Is there a gap in a four-state chain with the moves 01 ↔ 10, 11 ↔ 20, 12 ↔ 21 and 13 ↔ 22 ↔ 31?

Each site of an infinite chain has the states |0⟩, |1⟩, |2⟩, |3⟩, and H = Σhᵢ, where hᵢ acts on 2 consecutive sites as P₁ + P₂ + P₃ + P₄ + P₅, with orthogonal projectors on
P₁: 3|01⟩ − |10⟩
P₂: 3|11⟩ − |20⟩
P₃: |12⟩ − |21⟩
P₄: 2|13⟩ − 3|22⟩ − |31⟩
P₅: the span of |02⟩, |03⟩
Bound Δ, the infimum of the positive spectrum over all finite defects and domain walls between zero-energy states.

All bounds are rounded outwards (lower ones down, upper ones up).

The moves conserve the count N(1) + 2N(2) + 3N(3). Up to period 3, the repeating patterns on which no term acts are 0, 3, 23 and 233.

Upper bounds. H maps a finite defect in such patterns only to other shapes and positions of it, and any positive level among these is at least Δ (z is the Bloch phase per step, tried at ±1). A search of hundreds of defects for low levels gave these examples:
- …000 333… cannot move. On it H = 1.
- …333 1 333… and …333 22 333… form a closed class, which travels in steps of 1. On it 14H = [[5−2z−2z⁻¹,3−6z⁻¹], [3−6z,9]]. At z = 1 there is 1 zero mode, and the next level is 5/7.
- …000 1 000… only hops, in steps of 1. On it 10H = 10 − 3z − 3z⁻¹. At z = 1 this is 2/5.
- …333 2302 000… reaches more than 1000 shapes. Keeping 3, 10, 40, 200, 1000 of them, always adding the narrowest neighbour (widths up to 5, 5, 5, 5, 7), and minimizing ⟨H²⟩/⟨H⟩, which ignores zero modes, gives Δ ≤ 0.992, 0.330, 0.0532, 0.0149, 0.00613.

On 3 sites, h₁+h₂ splits the strings on which it acts into connected classes. Those with the lowest nonzero levels are:
011 020 101 110 200: [[18,−3,−3,0,0], [−3,11,0,0,0], [−3,0,10,−3,0], [0,0,−3,10,−3], [0,0,0,−3,1]]/10, characteristic polynomial (x − 1)(10000x⁴ − 40000x³ + 49100x² − 18200x + 9), eigenvalues 0.000495, 0.698, 1, 1.30, …
111 120 201 210: [[18,−3,−3,0], [−3,6,0,−5], [−3,0,10,−3], [0,−5,−3,6]]/10, characteristic polynomial 500x⁴ − 2000x³ + 2500x² − 1000x + 9, eigenvalues 0.00921, 0.865, 1.14, 1.99
112 121 130 202 211 220 301 310: [[98,−35,0,−21,0,0,0,0], [−35,70,0,0,−35,0,0,0], [0,0,20,0,0,−30,0,−10], [−21,0,0,77,0,0,0,0], [0,−35,0,0,98,−21,0,0], [0,0,−30,0,−21,52,0,15], [0,0,0,0,0,0,63,−21], [0,0,−10,0,0,15,−21,12]]/70, eigenvalues 0, 0.00589, 0.433, 0.894, 1, …
113 122 131 203 212 221 311 320: [[83,−30,−10,−21,0,0,0,0], [−30,80,15,0,−35,0,0,0], [−10,15,25,0,0,−30,−10,0], [−21,0,0,77,0,0,0,0], [0,−35,0,0,70,−35,0,0], [0,0,−30,0,−35,80,15,0], [0,0,−10,0,0,15,68,−21], [0,0,0,0,0,0,−21,7]]/70, eigenvalues 0, 0.0976, 0.323, 0.750, 1, …

Lower bounds. Let εₘ be the least nonzero level of m consecutive terms with open ends. Terms more than 1 apart commute, so their products are ≥ 0, and ‖h‖ ≤ 1. Squaring the block and adding its translates, as Knabe did, then gives Δ ≥ (mεₘ − 1)/(m − 1), which no length below makes positive. A semidefinite program also looks for a γ for which H² − γH splits into positive m-term pieces and positive distant products, so Δ ≥ γ.
m | largest matrix | εₘ ≥ | in the class of | unknowns in the program | γ | seconds
2 | 8 | 0.000495 | 011 | 6 | fails (≈ −0.98) | 0.04
3 | 32 | 0.000509 | 0011 | 121 | fails (≈ −0.33) | 0.2
4 | 107 | 0.000509 | 00011 | 1849 | fails (≈ −0.051) | 3

So Δ ≤ 0.00613, and none of these lower bounds is positive.